Temple's bound by hand for the lowest Pᵉ level of (p̄, μ⁻, ¹²C)

Particle 1 is an antiproton of mass 8.88, 2 is a muon of mass 1, and 3 is a ¹²C nucleus of mass 105.8, idealized as nonrelativistic point charges in continuous space. With ħ, e and the muon's mass set to 1,
H = p₁²/17.76 + p₂²/2 + p₃²/211.6 − 6/r₁ − 6/r₂ + 1/r₁₂,
where r₁ and r₂ are measured from particle 3 and p₃ = −p₁ − p₂.
The Pᵉ sector has L = 1 and even parity. It has no s orbitals, so its continuum starts at E∞ = −36.86578304…, the 2p energy of (p̄, ¹²C), whose reduced mass is about 8.192. Enclose its lowest level E₁ with a single exponential, relative to the binding energy B = E∞ − E₁.

Bounds are rounded outwards (lower ones down, upper ones up). Gaps and the final percentages come from the printed numbers.

Removing the recoil. Particle 3's kinetic energy and a share of particle 1's attraction form a hydrogenic problem, with no s wave in this sector, so p₃²/211.6 − 0.465/r₁ ≥ −105.8 × 0.465²/8. That leaves an atom with a fixed centre:
H ≥ H′ = p₁²/17.76 + p₂²/2 − 5.535/r₁ − 6/r₂ + 1/r₁₂ − 2.85957…

The next level. Removing the positive term 1/r₁₂ lowers the first levels to −41.3657… (2p2p), −38.8657… (2p3p) and −37.9907… (2p4p). On 2p2p and 2p3p, r₁₂ has the matrix D ≈ [0.8407, −0.2931; −0.2931, 2.087], and by Cauchy–Schwarz 1/r₁₂ is at least the operator that is D⁻¹ on them and 0 elsewhere (Bazley's projection). Adding D⁻¹ to their energies gives [−40.1150, 0.1757; 0.1757, −38.3619], with eigenvalues −40.132 and −38.344. 2p4p and the higher states stay put, so, rounding down, E₂ ≥ −38.35. With no level in between, (H − E₁)(H + 38.35) ≥ 0, which is Temple's E₁ ≥ ⟨H⟩ − σ²/(−38.35 − ⟨H⟩) for a state with ⟨H⟩ < −38.35 and variance σ².

An uncorrelated function. Take φ = A exp(−24.6r₁ − 2.4r₂), with wⱼ = xⱼ + iyⱼ, A = w₁z₂ − z₁w₂ and θᵢ the angle at particle i:
Hφ/φ ≈ −39.841470 + 0.00556890/r₁ − 1.15463/r₂ + 1/r₁₂ − 0.558034 cos θ₃.
Here ⟨1/r₁⟩ = 12.3, ⟨1/r₂⟩ = 1.2, ⟨1/r₁₂⟩ ≈ 1.18905 and ⟨cos θ₃⟩ = 0, so ⟨H⟩ ≈ −39.841470 + 0.068497 − 1.385556 + 1.189050 = −39.969479, which rounds up to −39.96947. Also ⟨1/r₁₂²⟩ ≈ 1.87089, ⟨1/r₁²⟩ = 201.72, ⟨1/(r₁r₁₂)⟩ ≈ 14.6694, ⟨1/r₂²⟩ = 1.92, ⟨1/(r₂r₁₂)⟩ ≈ 1.87811, ⟨cos² θ₃⟩ = 0.2 and ⟨cos θ₃/r₁₂⟩ ≈ 0.0366867. The covariances of 1/r₁, 1/r₂, 1/r₁₂ and cos θ₃ are
[50.43, 0, 0.04409, 0; 0, 0.4800, 0.4513, 0; 0.04409, 0.4513, 0.4571, 0.03669; 0, 0, 0.03669, 0.2000].
Weighted by the coefficients in Hφ/φ, the diagonal gives 0.0016 + 0.6399 + 0.4571 + 0.0623 and the cross terms −1.0826, so σ² ≈ 0.0783. Subtracting 0.0783/1.61947 gives −40.0179 ≤ E₁ ≤ −39.96947.

A correlated function. Take φ = A exp(−24.6r₁ − 2.4r₂ − 0.1r₁₂):
Hφ/φ ≈ −39.847033 + 0.005568896/r₁ − 1.154631/r₂ + 1.222523/r₁₂ − (41/148) cos θ₁ − 0.24 cos θ₂ − 0.5580340 cos θ₃.
Here ⟨1/r₁⟩ ≈ 12.30483, ⟨1/r₂⟩ ≈ 1.249507, ⟨1/r₁₂⟩ ≈ 1.238161, ⟨cos θ₁⟩ ≈ 0.09659842, ⟨cos θ₂⟩ ≈ 0.9901338 and ⟨cos θ₃⟩ ≈ 0.004024934, so ⟨H⟩ ≈ −39.847033 + 0.068524 − 1.442720 + 1.513680 − 0.026760 − 0.237632 − 0.002246 = −39.974187, which rounds up to −39.97418. The covariances of 1/r₁, 1/r₂, 1/r₁₂, cos θ₁, cos θ₂ and cos θ₃ are
[50.454, 0.0019816, 0.047559, −0.23513, 0.039632, −0.0097972; 0.0019816, 0.51973, 0.48747, 0.039632, −0.010328, −4.1984e-5; 0.047559, 0.48747, 0.49513, −9.6844e-4, −0.0099265, 0.039632; −0.23513, 0.039632, −9.6844e-4, 0.19866, −8.0703e-4, −0.19594; 0.039632, −0.010328, −0.0099265, −8.0703e-4, 5.4404e-4, −8.3969e-4; −0.0097972, −4.1984e-5, 0.039632, −0.19594, −8.3969e-4, 0.20006].
Weighted by the coefficients in Hφ/φ, the diagonal gives 0.0016 + 0.6929 + 0.7400 + 0.0152 + 0.00003 + 0.0623 and the cross terms −1.4638, so σ² ≈ 0.0482. Subtracting 0.0482/1.62418 gives −40.0039 ≤ E₁ ≤ −39.97418.

For scale, a separate calculation with 111 Hylleraas terms gives −39.9748987 ≤ E₁ ≤ −39.9748974, whose upper end gives B ≈ 3.11. These are several choices of exp(−αr₁ − βr₂ + γr₁₂), some tuned on a coarse grid:
choice | α, β, γ | E₁ ≤ | σ² | E₁ ≥ | gap/B
hydrogenic | 24.5771…, 2.9719…, 0 | −39.8581 | 0.705 | −40.326 | 0.15
tuned for ⟨H⟩ at γ = 0 | 24.6, 2.4, 0 | −39.96947 | 0.0783 | −40.0179 | 0.016
tuned for Temple at γ = 0 | 24.6, 2.4, 0 | −39.96947 | 0.0783 | −40.0179 | 0.016
tuned for ⟨H⟩ | 24.6, 2.4, −0.1 | −39.97418 | 0.0482 | −40.0039 | 0.0096
tuned for Temple | 24.6, 2.4, −0.1 | −39.97418 | 0.0482 | −40.0039 | 0.0096
exact cusps | 24.5771…, 2.9719…, 0.4493… | −39.9525 | 0.735 | −40.412 | 0.15

One more term, ψ = (1 + t f) A exp(−24.6r₁ − 2.4r₂ − 0.1r₁₂), with t chosen for the lower bound:
f | t | E₁ ≤ | σ² | E₁ ≥ | gap/B
r₁r₂ cos θ₃ | 0.033 | −39.97424 | 0.0456 | −40.0024 | 0.0091
r₁r₂ | 0.023 | −39.9742 | 0.0463 | −40.0028 | 0.0092
r₁ | 0.032 | −39.97428 | 0.0451 | −40.0021 | 0.0089
r₂² | 0.05 | −39.9699 | 0.05233 | −40.0023 | 0.010
The table leaves out f = r₁₂, r₁₂², (r₁ − r₂)², r₂ and (r₁₂ − r₂), each of which removes under 3% of the lower bound's error. For f = r₁, in Lehmann's form, E₁ ≥ −38.35 + ‖(H + 38.35)ψ‖²/⟨ψ|H + 38.35|ψ⟩ ≈ −38.35 − (2.6862 + 0.36935t + 2.8310t²)/(1.6242 + 0.33481t − 0.040383t²), which at t = 0.032 is at least −40.0021.

Measured from −39.9748974, that function's upper bound is 0.020% of B higher and its lower bound 0.87% lower, against 45% without repulsion. Bazley's small matrix itself gives E₁ ≥ −40.14, which is 5.3% lower.